The spectral gap from a supersymmetric partner

(a) On the line let W = −(1/2)e^(−x) − 1 + (1/4)e^x and H₋ = −d²/dx² + W² − W′. Its gap Δ is the slowest relaxation rate of the diffusion dX = −2W(X)dt + √2·dB. Bound Δ.
(b) As in (a), with W = −(1/2)e^(−x) − 1 + (1/2)e^x.
(c) As in (a), with W = −(1/2)e^(−x) − 1 + 2e^x.

Bounds are rounded outwards (lower ones down, upper ones up). Percentages come from the rounded numbers as printed.

(a) With Q = d/dx + W, H₋ = Q†Q annihilates the normalizable exp(−∫W). QQ† has the same spectrum without that zero, so Δ is the lowest level of H = QQ† = −d²/dx² + V, with V = W² + W′. Put y = e^(−x) > 0, so that y′ = −y and V = y²/4 + 3y/2 + 3/4 − 1/(4y) + 1/(16y²).

As H = H₋ + 2W′ and
  y(2W′ − 7/5) = y² − 7y/5 + 1/2 = (y − 7/10)² + 1/100 ≥ 0
the Bakry–Émery bound is Δ ≥ 7/5 = 1.4.

For real w(x), integrating ‖ψ′ + wψ‖² by parts gives H = A†A + U, with A = d/dx + w and U = V + w′ − w². As A†A ≥ 0, Δ ≥ inf U, and a number lies under U if the difference can be written with no negative term.

With w = b + a/y, U = y²/4 + 3y/2 + 3/4 − b² + (−2ab + a − 1/4)/y + (1/16 − a²)/y², and inf U is largest near a = 0.250 and b = −0.598. For w = 1/(4y) − 1/2,
  w′ = 1/(4y) and w² = 1/4 − 1/(4y) + 1/(16y²)
  U = y²/4 + 3y/2 + 1/2 + 1/(4y)
  y(U − 7/4) = y³/4 + 3y²/2 − 5y/4 + 1/4 = (y − 1/3)²(y/4 + 11/12) + (3/4)(y − 4/9)² ≥ 0
so Δ ≥ 7/4 = 1.75.

With w = ky + b + a/y, U = (1/4 − k²)y² + (−2bk − k + 3/2)y − 2ak − b² + 3/4 + (−2ab + a − 1/4)/y + (1/16 − a²)/y², and inf U is largest near a = 0.250, b = −0.457 and k = −0.500. For w = −y/2 − 1/2 + 1/(4y),
  w′ = y/2 + 1/(4y) and w² = y²/4 + y/2 − 1/(4y) + 1/(16y²)
  U = 3y/2 + 3/4 + 1/(4y)
  y(U − 39/20) = 3y²/2 − 6y/5 + 1/4 = (3/2)(y − 2/5)² + 1/100 ≥ 0
so Δ ≥ 39/20 = 1.95.

No orthogonality is needed for an upper bound on the partner. Take ψ = φ = y² e^(−4y), so that ψ′/φ = 4y − 2. Averaging over the normalized φ², ⟨yⁿ⁺¹⟩/⟨yⁿ⟩ = (n + 4)/8, so ⟨1/y²⟩ = 32/3, ⟨1/y⟩ = 8/3, ⟨y⟩ = 1/2 and ⟨y²⟩ = 5/16. Then
  kinetic = ⟨16y² − 16y + 4⟩ = 5 − 8 + 4 = 1
  potential = ⟨y²/4 + 3y/2 + 3/4 − 1/(4y) + 1/(16y²)⟩ = 5/64 + 3/4 + 3/4 − 2/3 + 2/3 = 101/64
and Δ ≤ 1 + 101/64 = 165/64 < 2.58.

So 1.95 ≤ Δ ≤ 2.58, a gap of 28% of Δ itself. Numerically (uncertified) Δ ≈ 2.276. On the same scale the lower bounds 1.40, 1.75 and 1.95 miss it by 38%, 23% and 14%, and the upper by 13%.

(b) Put y = e^(−x) > 0, so that y′ = −y and V = y²/4 + 3y/2 + 1/2 − 1/(2y) + 1/(4y²).

As H = H₋ + 2W′ and
  y(2W′ − 2) = y² − 2y + 1 = (y − 1)² ≥ 0
the Bakry–Émery bound is Δ ≥ 2.

With w = b + a/y, U = y²/4 + 3y/2 + 1/2 − b² + (−2ab + a − 1/2)/y + (1/4 − a²)/y², and inf U is largest near a = 0.500 and b = −0.770. For w = 1/(2y) − 1,
  w′ = 1/(2y) and w² = 1 − 1/y + 1/(4y²)
  U = y²/4 + 3y/2 − 1/2 + 1/y
  y(U − 25/12) = y³/4 + 3y²/2 − 31y/12 + 1 = (y − 2/3)²(y/4 + 5/6) + (y − 19/24)² + 5/1728 ≥ 0
so Δ ≥ 25/12 > 2.08.

With w = ky + b + a/y, U = (1/4 − k²)y² + (−2bk − k + 3/2)y − 2ak − b² + 1/2 + (−2ab + a − 1/2)/y + (1/4 − a²)/y², and inf U is largest near a = 0.500, b = −0.531 and k = −0.500. For w = −y/2 − 1/2 + 1/(2y),
  w′ = y/2 + 1/(2y) and w² = y²/4 + y/2 − 1/4 − 1/(2y) + 1/(4y²)
  U = 3y/2 + 3/4 + 1/(2y)
  y(U − 69/28) = 3y²/2 − 12y/7 + 1/2 = (3/2)(y − 4/7)² + 1/98 ≥ 0
so Δ ≥ 69/28 > 2.46.

Take ψ = φ = y² e^(−3y), so that ψ′/φ = 3y − 2. Averaging over the normalized φ², ⟨yⁿ⁺¹⟩/⟨yⁿ⟩ = (n + 4)/6, so ⟨1/y²⟩ = 6, ⟨1/y⟩ = 2, ⟨y⟩ = 2/3 and ⟨y²⟩ = 5/9. Then
  kinetic = ⟨9y² − 12y + 4⟩ = 5 − 8 + 4 = 1
  potential = ⟨y²/4 + 3y/2 + 1/2 − 1/(2y) + 1/(4y²)⟩ = 5/36 + 1 + 1/2 − 1 + 3/2 = 77/36
and Δ ≤ 1 + 77/36 = 113/36 < 3.14.

So 2.46 ≤ Δ ≤ 3.14, a gap of 24% of Δ itself. Numerically (uncertified) Δ ≈ 2.819. On the same scale the lower bounds 2.00, 2.08 and 2.46 miss it by 29%, 26% and 13%, and the upper by 11%.

(c) Put y = e^(−x) > 0, so that y′ = −y and V = y²/4 + 3y/2 − 1 − 2/y + 4/y².

As H = H₋ + 2W′ and
  y(2W′ − 4) = y² − 4y + 4 = (y − 2)² ≥ 0
the Bakry–Émery bound is Δ ≥ 4.

With w = ky + b + a/y, U = (1/4 − k²)y² + (−2bk − k + 3/2)y − 2ak − b² − 1 + (−2ab + a − 2)/y + (4 − a²)/y², and inf U is largest near a = 2.00, b = −0.678 and k = −0.500. For w = −y/2 − 3/4 + 2/y,
  w′ = y/2 + 2/y and w² = y²/4 + 3y/4 − 23/16 − 3/y + 4/y²
  U = 5y/4 + 7/16 + 3/y
  y(U − 2137/496) = 5y²/4 − 120y/31 + 3 = (5/4)(y − 48/31)² + 3/961 ≥ 0
so Δ ≥ 2137/496 > 4.30.

Take ψ = φ = y³ e^(−2y), so that ψ′/φ = 2y − 3. Averaging over the normalized φ², ⟨yⁿ⁺¹⟩/⟨yⁿ⟩ = (n + 6)/4, so ⟨1/y²⟩ = 4/5, ⟨1/y⟩ = 4/5, ⟨y⟩ = 3/2 and ⟨y²⟩ = 21/8. Then
  kinetic = ⟨4y² − 12y + 9⟩ = 21/2 − 18 + 9 = 3/2
  potential = ⟨y²/4 + 3y/2 − 1 − 2/y + 4/y²⟩ = 21/32 + 9/4 − 1 − 8/5 + 16/5 = 561/160
and Δ ≤ 3/2 + 561/160 = 801/160 < 5.01.

So 4.30 ≤ Δ ≤ 5.01, a gap of 15% of Δ itself. Numerically (uncertified) Δ ≈ 4.727. On the same scale the lower bounds 4.00 and 4.30 miss it by 15% and 9.0%, and the upper by 6.0%.